Critical couplings of the tail 1/r³ − 1/r⁴ outside a hard core, from Birman–Schwinger traces

In the continuum in three dimensions, H = −∇² − g v(r) (ħ = 1, mass ½), with v(r) = 1/r³ − 1/r⁴ outside a hard core at r = 1, where the wavefunction vanishes. Bound states with ℓ = 0 appear at couplings g₁ < g₂ < …. Bound the first two from the sums Tₙ = Σⱼ gⱼ⁻ⁿ, then repeat for ℓ = 1 and for ℓ = 2.

Bounds are rounded outwards (lower ones down, upper ones up). Percentages come from the printed numbers.

At zero energy the decaying radial function is f/r, with f″ = −g v f and f(∞) = 1. It fits the core when the Jost function D(g) = f(1) vanishes. In f = Σ(−g)ⁿfₙ, with f₀ = 1, the step from v fₙ to fₙ₊₁ turns r^(−p) into r^(2−p)/((p − 2)(p − 1)). With D = Σ(−g)ⁿdₙ:

v f₀ = 1/r³ − 1/r⁴
f₁ = 1/(2r) − 1/(6r²)
d₁ = 1/2 − 1/6 = 1/3 ≈ 0.3333333
v f₁ = 1/(2r⁴) − 2/(3r⁵) + 1/(6r⁶)
f₂ = 1/(12r²) − 1/(18r³) + 1/(120r⁴)
d₂ = 1/12 − 1/18 + 1/120 = 13/360 ≈ 0.03611111
v f₂ = 1/(12r⁵) − 5/(36r⁶) + 23/(360r⁷) − 1/(120r⁸)
f₃ = 1/(144r³) − 1/(144r⁴) + 23/(10800r⁵) − 1/(5040r⁶)
d₃ = 1/144 − 1/144 + 23/10800 − 1/5040 = 73/37800 ≈ 0.001931217
v f₃ = 1/(144r⁶) − 1/(72r⁷) + 49/(5400r⁸) − 11/(4725r⁹) + 1/(5040r¹⁰)
f₄ = 1/(2880r⁴) − 1/(2160r⁵) + 7/(32400r⁶) − 11/(264600r⁷) + 1/(362880r⁸)
d₄ = 1/2880 − 1/2160 + 7/32400 − 11/264600 + 1/362880 = 781/12700800 ≈ 0.00006149219
d₅ = 2041/1571724000, d₆ ≈ 1.951498×10⁻⁸

Decimals are shown rounded, and later steps use unrounded values. D is the determinant Π(1 − g/gⱼ) of a positive kernel, so T₁ = d₁, T₂ = d₁T₁ − 2d₂, and so on by Newton's identities:

T₂ = 1/9 − 13/180 = 7/180 ≈ 0.03888889
T₃ = 7/540 − 13/1080 + 73/12600 = 127/18900 ≈ 0.006719577
T₄ = 127/56700 − 91/64800 + 73/113400 − 781/3175200 = 979/793800 ≈ 0.001233308
T₅ ≈ 0.0002295497, T₆ ≈ 0.00004288180

Positivity means Tₙ^(−1/n) < g₁ < Tₙ₋₁/Tₙ. By Bonferroni's inequalities, the first zero of D cut off at order n is a lower bound for odd n and an upper one for even n. A validated node count gives 5.345575 < g₁ < 5.345576, and brackets give each printed bound's relative error, from the middle of that interval.

n | Tₙ^(−1/n) | Tₙ₋₁/Tₙ | zero at order n
1 | 3.00 (44%) | none | 3.00 (44%)
2 | 5.07 (5.2%) | 8.58 (61%) | none
3 | 5.299 (0.87%) | 5.79 (8.3%) | 4.95 (7.4%)
4 | 5.3362 (0.18%) | 5.45 (2.0%) | 5.417 (1.3%)
5 | 5.3434 (0.041%) | 5.373 (0.51%) | 5.3402 (0.10%)
6 | 5.34508 (0.0093%) | 5.3531 (0.14%) | 5.34591 (0.0063%)

Four traces also define a 2×2 Ritz problem, (T₁ − gT₂)(T₃ − gT₄) = (T₂ − gT₃)², or g² − (11890/223)g + 57750/223 = 0. Its roots G₁ ≈ 5.4049 and G₂ ≈ 47.913 give g₁ ≤ 5.405, 1.8 times closer than T₃/T₄, and g₂ ≤ 48.0. Taking G₂⁻⁴ ≈ 1.90×10⁻⁷ out of T₄ raises that trace's bound from 5.33620 to g₁ ≥ 5.33640, which removes 2.1% of its error. Taking G₁⁻² ≈ 0.034231 out of T₂ gives g₂ ≥ 14.6, which is 22% below the node count's g₂ ≈ 18.695.

For ℓ = 1, the divisor is (p − 2)(p + 1):
v f₀ = 1/r³ − 1/r⁴
f₁ = 1/(4r) − 1/(10r²)
d₁ = 1/4 − 1/10 = 3/20 = 0.15
v f₁ = 1/(4r⁴) − 7/(20r⁵) + 1/(10r⁶)
f₂ = 1/(40r²) − 7/(360r³) + 1/(280r⁴)
d₂ = 1/40 − 7/360 + 1/280 = 23/2520 ≈ 0.009126984
v f₂ = 1/(40r⁵) − 2/(45r⁶) + 29/(1260r⁷) − 1/(280r⁸)
f₃ = 1/(720r³) − 1/(630r⁴) + 29/(50400r⁵) − 1/(15120r⁶)
d₃ = 1/720 − 1/630 + 29/50400 − 1/15120 = 47/151200 ≈ 0.0003108466
v f₃ = 1/(720r⁶) − 1/(336r⁷) + 109/(50400r⁸) − 97/(151200r⁹) + 1/(15120r¹⁰)
f₄ = 1/(20160r⁴) − 1/(13440r⁵) + 109/(2721600r⁶) − 97/(10584000r⁷) + 1/(1330560r⁸)
d₄ = 1/20160 − 1/13440 + 109/2721600 − 97/10584000 + 1/1330560 = 3581/523908000 ≈ 6.835170×10⁻⁶
T₂ = 9/400 − 23/1260 = 107/25200 ≈ 0.004246032
T₃ = 107/168000 − 23/16800 + 47/50400 = 101/504000 ≈ 0.0002003968
T₄ = 101/3360000 − 2461/63504000 + 47/1008000 − 3581/130977000 = 31711/2993760000 ≈ 0.00001059237
Then g² − (2783700/18169)g + 45381600/18169 = 0, so 17.53 ≤ g₁ ≤ 18.55 and, from T₃, 28.3 ≤ g₂ ≤ 134.7.

For ℓ = 2, the divisor is (p − 2)(p + 3):
v f₀ = 1/r³ − 1/r⁴
f₁ = 1/(6r) − 1/(14r²)
d₁ = 1/6 − 1/14 = 2/21 ≈ 0.09523810
v f₁ = 1/(6r⁴) − 5/(21r⁵) + 1/(14r⁶)
f₂ = 1/(84r²) − 5/(504r³) + 1/(504r⁴)
d₂ = 1/84 − 5/504 + 1/504 = 1/252 ≈ 0.003968254
v f₂ = 1/(84r⁵) − 11/(504r⁶) + 1/(84r⁷) − 1/(504r⁸)
f₃ = 1/(2016r³) − 11/(18144r⁴) + 1/(4200r⁵) − 1/(33264r⁶)
d₃ = 1/2016 − 11/18144 + 1/4200 − 1/33264 = 61/623700 ≈ 0.00009780343
v f₃ = 1/(2016r⁶) − 5/(4536r⁷) + 383/(453600r⁸) − 223/(831600r⁹) + 1/(33264r¹⁰)
f₄ = 1/(72576r⁴) − 1/(45360r⁵) + 383/(29937600r⁶) − 223/(69854400r⁷) + 1/(3459456r⁸)
d₄ = 1/72576 − 1/45360 + 383/29937600 − 223/69854400 + 1/3459456 = 4421/2724321600 ≈ 1.622789×10⁻⁶
T₂ = 4/441 − 1/126 = 1/882 ≈ 0.001133787
T₃ = 1/9261 − 1/2646 + 61/207900 = 239/10187100 ≈ 0.00002346104
T₄ = 239/106964550 − 1/222264 + 61/6548850 − 4421/681080400 = 113/202260240 ≈ 5.586862×10⁻⁷
Then g² − (1465200/4571)g + 7464600/653 = 0, so 36.5 ≤ g₁ ≤ 40.9 and, from T₃, 48.4 ≤ g₂ ≤ 280.

In these two cases node counts give g₁ ≈ 17.733 and 37.639, and g₂ ≈ 39.193 and 67.157, so g₂/g₁ goes from 3.50 to 2.21 and 1.78. Bargmann's 1/T₁ now falls short of g₁ by 62% and 72%, and T₂^(−1/2) by 13% and 21%. These intervals don't order the second ℓ = 0 level and the first ℓ = 2 level, which the node count puts at g ≈ 18.695 and 37.639.